Weighted Anderson clusters for the spin-1 Heisenberg double comb with biquadratic exchange

Each cell n ∈ ℤ has spins aₙ, bₙ and cₙ of length 1 (ħ = 1), and

H = Σₙ [bₙ·bₙ₊₁ + 0.5 (aₙ·bₙ + bₙ·cₙ) + 2 (bₙ·bₙ₊₁)² + (aₙ·bₙ)² + (bₙ·cₙ)²].

Bound the ground-state energy per cell, e, by sharing each coupling among its copies in a finite cluster, equally and then optimally.

Gaps come from the printed, rounded bounds.

If the translates of K add up to H, then e is at least K's lowest level. All bounds are verified and rounded outwards. On the consecutive sites b₁, c₁, a₂, b₂ (written b₁…b₂), equal shares give

K = b₁·b₂ + (1/2) (a₂·b₂ + b₁·c₁) + 2 (b₁·b₂)² + (a₂·b₂)² + (b₁·c₁)².

The sectors of K begin at 3.298 for total spin 0 (3 multiplets), 2.419 for 1 (6), 3.079 for 2 (6), 3.382 for 3 (3) and 6 for 4 (1). The lowest is a root of 4λ⁴ − 82λ³ + 586λ² − 1738λ + 1799. So e ≥ 2.419.

On a₁…b₂, equal shares give

K = b₁·b₂ + (1/4) (a₁·b₁ + a₂·b₂) + (1/2) [b₁·c₁ + (a₁·b₁)² + (a₂·b₂)²] + 2 (b₁·b₂)² + (b₁·c₁)².

The lowest sectors of K begin at 2.589 for total spin 0 (6 multiplets), 2.670 for 1 (15), 2.636 for 2 (15) and 3.236 for 3 (10). So e ≥ 2.589.

The lowest multiplet has ⟨a₁·b₁⟩ = −0.19 and ⟨a₂·b₂⟩ = −0.47; ⟨(a₁·b₁)²⟩ = 1.061 and ⟨(a₂·b₂)²⟩ = 1.016. To first order, moving part of a positive coupling to a copy with a higher mean raises the level. Optimizing and rounding gives

K = b₁·b₂ + 0.35 a₁·b₁ + 0.15 a₂·b₂ + 0.5 b₁·c₁ + 2 (b₁·b₂)² + 0.9 (a₁·b₁)² + 0.1 (a₂·b₂)² + (b₁·c₁)².

The lowest sectors of K begin at 2.614 for total spin 0, 2.657 for 1, 2.629 for 2 and 3.205 for 3. So e ≥ 2.614.

Matrix-product states of bond dimension χ give e ≤ 3.477 (χ = 2), 3.346 (χ = 4), 3.229 (χ = 8), 3.170 (χ = 16) and 3.156 (χ = 32 to 48). For 8 of the 13 clusters tried, picked by their results, the table has the lower bound with equal shares, that level's total spin, and the bound with optimized shares. A gap is the distance to 3.156 as a fraction of that bound's depth below the infinite-temperature energy of 16/3.

cluster | spins | states | equal shares | total spin | gap | optimized | gap | time
b₁…b₂ | 4 | 81 | 2.419 | 1 | 34% | 2.419 | 34% | 0.02 s
a₁…b₂ | 5 | 243 | 2.589 | 0 | 26% | 2.614 | 25% | 0.06 s
a₁…c₂ | 6 | 729 | 2.721 | 1 | 20% | 2.721 | 20% | 0.03 s
a₁…a₃ | 7 | 2187 | 2.721 | degenerate | 20% | 2.721 | 20% | 0.04 s
b₁…b₃ | 7 | 2187 | 2.895 | 1 | 12% | 3.050 | 4.9% | 0.5 s
c₁…c₃ | 7 | 2187 | 2.721 | degenerate | 20% | 2.721 | 20% | 0.04 s
a₁…b₃ | 8 | 6561 | 2.910 | 0 | 11% | 3.077 | 3.6% | 2 s
a₁…c₃ | 9 | 19683 | 2.987 | 0 | 7.8% | 3.086 | 3.2% | 7 s

So 3.086 ≤ e ≤ 3.156. The lower bound comes from the row a₁…c₃, by a separate certificate that is not printed. Optimized, b₁…b₃ already beats the 2.987 of nine spins with equal shares. On b₁…b₃ optimizing gains 0.155. With the rest kept equal, reweighting bₙ·bₙ₊₁ alone recovers under 0.1% of the unrounded gain; aₙ·bₙ and bₙ·cₙ alone, 97%; (bₙ·bₙ₊₁)² alone, under 0.1%; (aₙ·bₙ)² and (bₙ·cₙ)² alone, 1% (separate gains need not add up).

On a₁…c₃, the rounded shares below, listed from left to right, prove e ≥ 3.085. This cluster's 3.086 in the table above uses the shares before rounding. At the optimum, some state of the lowest level gives all copies of a term one mean. The means are uncertified.

term | copies' means at equal shares | new shares | common mean at the optimum | trial state
bₙ·bₙ₊₁ | −0.47, −0.47 | 0.5, 0.5 | −0.501 | −0.282
aₙ·bₙ | −0.73, −0.52, −0.73 | 0.03, 0.44, 0.03 | −0.488 | −0.697
bₙ·cₙ | −0.73, −0.52, −0.73 | 0.03, 0.43, 0.04 | −0.488 | −0.697
(bₙ·bₙ₊₁)² | 1.02, 1.02 | 1, 1 | 1.020 | 1.053
(aₙ·bₙ)² | 1.02, 1.05, 1.02 | 0.18, 0.64, 0.18 | 1.017 | 1.015
(bₙ·cₙ)² | 1.02, 1.05, 1.02 | 0.18, 0.64, 0.18 | 1.017 | 1.015

With coupling J on (aₙ·bₙ)² and (bₙ·cₙ)², the cluster a₁…b₂ has these rounded best shares. The upper bounds use χ ≤ 16.

J | equal-share bound | shares of aₙ·bₙ | (aₙ·bₙ)² | e ≥ | e ≤
0.25 | 0.963 | 0.3, 0.2 | 0.16, 0.09 | 0.967 | 1.642
0.5 | 1.555 | 0.3, 0.2 | 0.35, 0.15 | 1.565 | 2.155
1.5 | 3.603 | 0.4, 0.1 | 1.4, 0.1 | 3.629 | 4.178
2 | 4.610 | 0.4, 0.1 | 1.8, 0.2 | 4.638 | 5.183